Forces and potentials from energy bounds for ¹A₁g, ³Eu and ³A₁g in BeH₄⁶⁺ (centred square, R = 1.5 bohr)

Two electrons move in the continuum around fixed nuclei: H(1), H(2), H(3) and H(4) go round a square, at a distance R from Be at its centre, where R = 1.5. In atomic units Ĥ = h₁ + h₂ + 1/r₁₂, with h = −∇²/2 − 4/r_Be − 1/r_H(1) − 1/r_H(2) − 1/r_H(3) − 1/r_H(4). Energies omit the nuclear repulsion, 4·4/1.5 + 4·1/2.121 + 2·1/3 ≈ 13.219. The point group is D4h, with Be at (0, 0, 0) and H(1) at (1.50, 0, 0) and the others placed by symmetry. In each of the sectors ¹A₁g (totally symmetric), ³Eu (transforming like x) and ³A₁g, the levels are E₀ ≤ E₁ ≤ …, with each multiplet counted once. What does an enclosure of E₀ prove about the exact state?

Bounds are rounded outwards (lower ones and ρ down, upper ones up), and the factor 2λ + 2c − s is rounded up. Relative widths come from the printed numbers.

Certified lower bounds on the levels of h include −10.668 (1a₁g), −4.751 (1eu), −4.587 (2a₁g), −2.855 (3a₁g), −2.726 (2eu), −2.450 (4a₁g) and −2.170 (3eu). Their sums bound the levels of Ĥ, as the repulsion is positive. Bazley's projection, 1/r₁₂ ≥ (Q r₁₂ Q)⁻¹ with Q spanned by the pairs of 29 orbitals, restores part of it:

sector | some low configurations without repulsion | Bazley's E₀ ≥ | Bazley's E₁ ≥
¹A₁g | (1a₁g)² −21.336, 1a₁g 2a₁g −15.255, 1a₁g 3a₁g −13.523 | −19.202 | −14.346
³Eu | 1a₁g 1eu −15.419, 1a₁g 2eu −13.394, 1a₁g 3eu −12.838 | −14.534 | −12.773
³A₁g | 1a₁g 2a₁g −15.255, 1a₁g 3a₁g −13.523, 1a₁g 4a₁g −13.118 | −14.476 | −12.906

A normalized ψ of K correlated Gaussians has λ = ⟨Ĥ⟩ and r = (Ĥ − λ)ψ. Even with half its kinetic energy, h is certified to stay above −21. So with T the electrons' kinetic energy and any s > 0, Ĥ + c ≥ (T + s)/2 for c = 42 + s/2. Given ρ ≤ E₁ and μ ≥ ⟨r|(Ĥ + c)⁻¹|r⟩, the weighted Temple inequality bounds λ − E₀ by ε = μ(ρ + c)/(ρ − λ). Where Bazley's bound on E₀ is closer, ε is the distance to that. The part χ of ψ orthogonal to the exact state lies above ρ and has ⟨χ|Ĥ − E₀|χ⟩ ≤ ε, so ‖χ‖² ≤ b = ε/(ρ − λ) and ⟨χ|T|χ⟩ ≤ τ = 2ε + (2λ + 2c − s)b. By hydrogen's inequality ⟨χ|1/r|χ⟩ ≤ ‖χ‖‖∇χ‖, its 1/r₁₂ is at most √(bτ), and its Σ1/r over both electrons twice that. For an operator A ≥ 0, √⟨A⟩ obeys the triangle inequality, so the exact mean lies between the two values (√⟨ψ|A|ψ⟩ ± √⟨χ|A|χ⟩)², once the larger is divided by 1 − b. Each step is rounded outwards, with μ covering the rounding of λ, and each ± has one more unit in its last digit for the rounding of the root before it. Each Σ1/r is averaged over equivalent centres.

¹A₁g has ρ = −14.346, s = 10 and c = 47. Some smaller bases give:

K | λ | μ | ε | b | τ | √(T in ψ) ± √τ | exact T
16 | −18.9902 | 0.00264 | 0.0186 | 0.00401 | 0.222 | 3.694 ± 0.473 | [10.3, 17.5]
32 | −18.99118 | 0.000224 | 0.00158 | 0.000341 | 0.0189 | 3.694 ± 0.139 | [12.6, 14.7]
64 | −18.9912630 | 1.10×10⁻⁵ | 0.0000774 | 1.67×10⁻⁵ | 0.000924 | 3.6944 ± 0.0305 | [13.42, 13.88]

At K = 128 (61 s), λ = −18.99126639 and μ = 7.01×10⁻⁷. Rounding up, ε = 0.00000493, b = 0.00000493/4.64526639 = 1.07×10⁻⁶, τ = 2·0.00000493 + 46.02·1.07×10⁻⁶ = 5.92×10⁻⁵ and √(bτ) = 7.96×10⁻⁶.

A | mean in ψ | its root ± √(bound in χ) | exact mean | relative width
T | 13.648603 | 3.69440 ± 0.00771 | [13.59, 13.71] | 0.88%
1/r₁₂ | 2.189580 | 1.47972 ± 0.00284 | [2.181, 2.198] | 0.78%
Σ1/r_Be | 7.372555 | 2.71524 ± 0.00400 | [7.350, 7.395] | 0.61%
Σ1/r_H(1) | 1.334807 | 1.15534 ± 0.00400 | [1.325, 1.345] | 1.5%

³Eu has ρ = −12.773, s = 10 and c = 47. Some smaller bases give:

K | λ | μ | ε | b | τ | √(T in ψ) ± √τ | exact T
32 | −14.5211 | 0.00111 | 0.0129 | 0.00738 | 0.432 | 3.117 ± 0.659 | [6.0, 14.4]
64 | −14.52156 | 0.000102 | 0.00200 | 0.00115 | 0.0673 | 3.117 ± 0.261 | [8.1, 11.5]
128 | −14.521597 | 1.46×10⁻⁵ | 0.000286 | 0.000164 | 0.00959 | 3.1168 ± 0.0981 | [9.1, 10.4]

At K = 256 (120 s), λ = −14.5216016 and μ = 3.27×10⁻⁶. Rounding up, ε = 0.0000641, b = 0.0000641/1.7486016 = 3.67×10⁻⁵, τ = 2·0.0000641 + 54.96·3.67×10⁻⁵ = 0.00215 and √(bτ) = 0.000281.

A | mean in ψ | its root ± √(bound in χ) | exact mean | relative width
T | 9.71473 | 3.1168 ± 0.0465 | [9.42, 10.01] | 6.1%
1/r₁₂ | 0.84976 | 0.9218 ± 0.0169 | [0.818, 0.882] | 7.5%
Σ1/r_Be | 4.89209 | 2.2118 ± 0.0239 | [4.78, 5.00] | 4.5%
Σ1/r_H(1) | 1.37943 | 1.1745 ± 0.0239 | [1.32, 1.44] | 8.7%

³A₁g has ρ = −12.906, s = 10 and c = 47. Some smaller bases give:

K | λ | μ | ε | b | τ | √(T in ψ) ± √τ | exact T
16 | −14.4645 | 0.00396 | 0.0115 | 0.00738 | 0.430 | 3.186 ± 0.657 | [6.3, 14.9]
32 | −14.4661 | 0.000472 | 0.0099 | 0.00635 | 0.370 | 3.186 ± 0.610 | [6.6, 14.6]
64 | −14.466351 | 3.73×10⁻⁵ | 0.000816 | 0.000523 | 0.0305 | 3.186 ± 0.176 | [9.0, 11.4]

At K = 128 (62 s), λ = −14.4663648 and μ = 3.66×10⁻⁶. Rounding up, ε = 0.0000800, b = 0.0000800/1.5603648 = 5.13×10⁻⁵, τ = 2·0.0000800 + 55.07·5.13×10⁻⁵ = 0.00299 and √(bτ) = 0.000392.

A | mean in ψ | its root ± √(bound in χ) | exact mean | relative width
T | 10.15322 | 3.1864 ± 0.0548 | [9.80, 10.51] | 7.0%
1/r₁₂ | 0.75815 | 0.8707 ± 0.0199 | [0.723, 0.794] | 9.4%
Σ1/r_Be | 4.99157 | 2.2342 ± 0.0281 | [4.86, 5.12] | 5.2%
Σ1/r_H(1) | 1.35286 | 1.1631 ± 0.0281 | [1.28, 1.42] | 10%

The total energy E is E₀ ∈ [λ − ε, λ] plus the centres' own [13.2189, 13.2190]. The virial theorem gives the force on a uniform stretch, −R dE/dR = E + ⟨T⟩:

state | E | E + ⟨T⟩ | dE/dR | the frame tends to
¹A₁g | [−5.7724, −5.7722] | [7.8176, 7.9378] | [−5.292, −5.211] | expand
³Eu | [−1.3028, −1.3026] | [8.1172, 8.7074] | [−5.81, −5.41] | expand
³A₁g | [−1.2476, −1.2473] | [8.5524, 9.2627] | [−6.18, −5.70] | expand

The exact means are ordered (with overlapping ones in braces) as follows.
T: {³Eu, ³A₁g} < ¹A₁g
1/r₁₂: ³A₁g < ³Eu < ¹A₁g
Σ1/r_Be: {³Eu, ³A₁g} < ¹A₁g
Σ1/r_H(1): {³A₁g, ³Eu, ¹A₁g}